Boundary terms in a cluster bound for the Hubbard model with exchange on the square lattice of plaquettes at n = 3/4

Spin-½ electrons move on an infinite two-dimensional lattice with sites A, B, C and D in each cell. Each cell's bonds, with the far end's cell offset in brackets, are of two types:
  α (in plaquettes): A–B, A–C, B–D, C–D, with t = 1, J = −1
  β (between plaquettes): B–A(1,0), D–C(1,0), C–A(0,1), D–B(0,1), with t = 0.8, J = −0.64
Each site has four bonds.

  H = Σ_bonds [−t T_ij + J S_i·S_j] + Σ_sites U d_i,

with T_ij = Σ_σ (c†_iσ c_jσ + h.c.), n_i = n_i↑ + n_i↓, d_i = n_i↑ n_i↓ and S_i the spin at i. Here U = 2. There are n = 3/4 electrons per site, or 3 per cell, and e is the ground-state energy per site.

Take the cluster B00 C00 D00 B01 C10, with sites numbered 1 to 5 in that order. Sites are named by position, so B10 is site B of cell (1,0). Which equalities between the means of equivalent operators raise its lower bound on e most, starting from equal weights?

Bounds are rounded outwards (lower ones down, upper ones up). Gaps and percentages come from the printed numbers.

Averaging a ground state over the lattice's symmetries keeps its energy and gives equivalent terms equal means. All sites are equivalent. So if a cluster operator h has the same total coefficient, for each type of term, as one cell of H − μ Σ n_i, then 4e − 3μ = ⟨h⟩, which is at least the lowest level λ of h over all sectors of particle number and Sᶻ. Each bound has its own best μ, and a cluster's means refer to a mixture of the lowest states of h with the right density. The cluster has the bonds α 13 23, β 34 35. Equal weights give
  h = −2(T_13 + T_23) − 1.6(T_34 + T_35) + 1.6(d_1 + d_2 + d_3 + d_4 + d_5) − 2(S_1·S_3 + S_2·S_3) − 1.28(S_3·S_4 + S_3·S_5) − μ[0.8(n_1 + n_2 + n_3 + n_4 + n_5)],
and e ≥ −1.4713 at μ ≈ 0.22. The largest sector has 100 states. Some of the means that should agree are (uncertified)
  d_1 0.040, d_3 0.224, d_4 0.064;
  n_1 0.506, n_3 0.938, n_4 0.900.

Upper bounds come from trial states. Uncorrelated sites, filled at random so as to minimize just the on-site terms, have energy 0. A Hartree–Fock state with no appreciable local spins and about equal densities on all sites gives e ≤ −1.0319. Separate strips holding 7/8 of the bonds, in matrix-product states of bond dimension 50, give e ≤ −0.9276. A gap is the distance from a lower bound to −1.0319, relative to the energy 1.0319 gained over the uncorrelated sites.

If operators F and G are equivalent in the lattice, a multiple of F − G may be added to h, and the best one forces ⟨F⟩ = ⟨G⟩. Below, operators are averaged over the permutations generated by (1 2)(4 5). We write X_ij = Σ_σ (c†_iσ c_jσ + h.c.) n_i,−σ. For the five types of operator whose means disagree most, among simple ones on up to three orbitals, imposing just the most violated relation gives
  n_3 − n_1, with mean 0.432: e ≥ −1.4598;
  X_31 − X_13, with mean 0.296: e ≥ −1.4569;
  d_3 − d_1, with mean 0.184: e ≥ −1.4279;
  X_42 − X_15, with mean 0.150: e ≥ −1.4702;
  n_4 d_3 − n_3 d_4, with mean 0.132: e ≥ −1.4355.
Each step below makes such trials and keeps the best, reoptimizing all coefficients. An arrow is a translation, and ~ another symmetry.
step | F | G | their sites | ⟨F⟩, ⟨G⟩ before | both after | lower bound | its rise as a share of the starting gap
1 | d_3 | d_1 | D00 ~ B00 | 0.224, 0.040 | 0.150 | −1.4279 | 10%
2 | d_3 | d_4 | D00 ~ B01 | 0.150, 0.027 | 0.103 | −1.3817 | 11%
3 | n_4 | n_3 | B01 ~ D00 | 0.792, 0.722 | 0.738 | −1.3807 | 0.2%
4 | n_1 | n_3 | B00 ~ D00 | 0.768, 0.738 | 0.750 | −1.3800 | 0.2%
5 | X_43 | X_34 | B01 D00 ~ D00 B01 | 0.328, 0.323 | 0.325 | −1.3799 | 0.02%
6 | X_15 | X_42 | B00 C10 ~ B01 C00 | 0.204, 0.200 | 0.202 | −1.3799 | 0%

At step 2 the largest mismatch, 0.506 between n_1 and n_4, would have gained 0.0190, against 0.0462 for the one kept. Steps 5 and 6 bring in operators that h did not contain. Rounded to three decimals, the final certificate, at μ = 0.139, adds to h
  2.033(d_3 − d_1) + 2.797(d_3 − d_4) + 0.172(n_4 − n_3) + 0.165(n_1 − n_3) + 0.18(X_43 − X_34) + 0.071(X_15 − X_42).
With 0, 1, 2, … electrons the lowest levels are about 0.00, −3.87, −5.936, −5.933, −5.936, −5.937, −5.66, −5.27, −4.75, −0.88, 6.89. The proved minimum gives e ≥ [−5.9370 + 0.139 × 3]/4 = −1.3800. A separate certificate, not shown, has less rounded coefficients, and its own minimum over all particle numbers gives −1.3799.

Optimizing the weights of H's terms imposes 4 relations and gives −1.3800. Whole families add to that:
family | more relations | lower bound | share of that gap closed
+ the families on up to two orbitals together | 6 | −1.3794 | 0.2%
The families X_ij and n_i d_j, with six relations in all, gain next to nothing alone and have no row. The last row took 0.2 s from a warm start, and the six chosen relations reach 99.5% of its gain over their starting point.

The gap 0.3475 of the best bound splits among the terms of H by the difference of their uncertified means:
term | coefficient per site | mean in the bound | in the best trial state | part of the gap
d_i | 2 | 0.1070 | 0.1403 | 0.067
T_ij on α bonds | −1 | 0.9838 | 0.8358 | 0.148
S_i·S_j on α bonds | −1 | −0.0703 | −0.0652 | −0.005
T_ij on β bonds | −0.8 | 0.8944 | 0.7157 | 0.143
S_i·S_j on β bonds | −0.64 | −0.0557 | −0.0477 | −0.005

Result: −1.3794 ≤ e ≤ −1.0319, a gap of 34%. The lower bound comes from adding the families on up to two orbitals together, by a separate certificate that is not shown.